Band bottom of a square array of antidots with plane group p4mm

A particle in the infinite continuum has H = −∇²/(4π²) + V. The cell is spanned by perpendicular vectors of length 1. With centres in fractional coordinates, V = 2.5 in a disc of radius 0.11 centred at (1/2, 1/2); V = 2.5 in discs of radius 0.08 centred at (1/4, 1/4), (1/4, 3/4), (3/4, 1/4) and (3/4, 3/4); and V = 0 elsewhere. Bound its least energy E₀.

Bounds are rounded outwards (lower ones down, upper ones up), and each term in a sum's upper bound is rounded up. Percentage widths come from the printed numbers.

The discs fill f = π×0.11² ≈ 0.038013 and 4×π×0.08² ≈ 0.080425 of the cell. So ⟨V⟩ ≈ 0.296095, its variance is σ² ≈ 0.65257, and 0 ≤ E₀ ≤ 0.2961. Wave vectors are listed in the reciprocal basis, so exp(2πi G·r) is periodic for integers G = (h, j), and |G|² = h² + j². The ground state is periodic, and every wave but the constant has kinetic energy t = |G|² ≥ 1. Temple's bound is ⟨V⟩ − σ²/(1 − ⟨V⟩) ≥ −0.631, no better than min V. Capping all those t at 1 lowers H to 1 + V minus the projector on the constant. So E is a lower bound if 1 + V − E is positive, with harmonic mean at least 1. At E = 0.0867 that mean is 1/(0.038013/3.4133 + 0.080425/3.4133 + 0.881562/0.9133) ≈ 1.00005.

The Fourier coefficients are V(G) = Σ V f F S, where F = 2J₁(x)/x at x = 2π|G| × radius, and S is the mean of exp(−2πi G·r) over the centres. Let w sum |V(G)|² over a set of equivalent G, so that by Parseval the w total σ². Off the constant, H ≥ t, so by the Schur complement any E below 1 with Σ w/(t − E) ≤ ⟨V⟩ − E is a lower bound. Try E = 0.1773, with F and w calculated from unrounded values:

G | count | t | x | F | S | w | w/(t − 0.1773) ≤
(1, 0) | 4 | 1 | 0.69, 0.50 | 0.941, 0.969 | −1, 0 | 0.03202 | 0.03893
(1, 1) | 4 | 2 | 0.98, 0.71 | 0.885, 0.938 | 1, 0 | 0.02831 | 0.01554
(2, 0) | 4 | 4 | 1.38, 1.01 | 0.779, 0.879 | 1, −1 | 0.042137 | 0.01103
(2, 1) | 8 | 5 | 1.55, 1.12 | 0.730, 0.850 | −1, 0 | 0.038473 | 0.00798
(2, 2) | 4 | 8 | 1.95, 1.42 | 0.593, 0.768 | 1, 1 | 0.17755 | 0.02270
(3, 0) | 4 | 9 | 2.07, 1.51 | 0.551, 0.741 | −1, 0 | 0.01096 | 0.00125
(3, 1) | 8 | 10 | 2.19, 1.59 | 0.511, 0.716 | 1, 0 | 0.01884 | 0.00192
(3, 2) | 8 | 13 | 2.49, 1.81 | 0.401, 0.642 | −1, 0 | 0.01159 | 0.00091

The remaining 0.2927, or 45% of σ², has t ≥ 16 and adds at most 0.01850. The total, 0.11876, is under ⟨V⟩ − E ≥ 0.11879, so E₀ ≥ 0.1773, which beats 0.0867.

Now keep all waves below t = Λ, and write [g] for a function's matrix in them. Schur's bound subtracts ([V²] − [V]²)/(Λ − E) from [V]. Capping the kinetic energy at Λ replaces [V] by [1/(Λ + V − E)]⁻¹ − Λ + E, since a positive g is at least [1/g]⁻¹. Either way, E is a lower bound if t plus that matrix has no eigenvalue below E.

waves | Λ | Ritz (upper) | Schur | capped | width/(⟨V⟩ − E₀) | time
1 | 1 | 0.30 | −0.24 | 0.08 | 289% | 3 ms
9 | 4 | 0.261 | 0.128 | 0.175 | 113% | 4 ms
21 | 8 | 0.242 | 0.195 | 0.204 | 50% | 5 ms
69 | 25 | 0.2210 | 0.2171 | 0.2172 | 5.0% | 12 ms
193 | 64 | 0.2205 | 0.2192 | 0.2192 | 1.7% | 44 ms
593 | 193 | 0.22009 | 0.21987 | 0.21987 | 0.29% | 0.6 s

So 0.21987 ≤ E₀ ≤ 0.22009. From 69 waves on, the width falls about as Λ^−1.4. The Ritz state has kinetic energy 0.057, and 1.3% and 5.2% of its weight in the two sets of discs, which fill 3.8% and 8.0%.

Second-order perturbation theory has Σw/t ≈ 0.032020 + 0.014155 + 0.010534 + 0.007695 + 0.022194 + 0.001218 + 0.001884 + 0.000892, plus at most 0.01830. Its energy, in [0.1872, 0.2056], is provably too low.

At other strengths:

V scaled by | ⟨V⟩ | capped, one wave | E₀ from 193 waves
−1 | −0.2961 | −1.6767 | [−0.4400, −0.4371]
0.25 | 0.0740 | 0.0469 | [0.06814, 0.06824]
1 | 0.2961 | 0.0867 | [0.2192, 0.2205]
4 | 1.1844 | 0.1087 | [0.4867, 0.4948]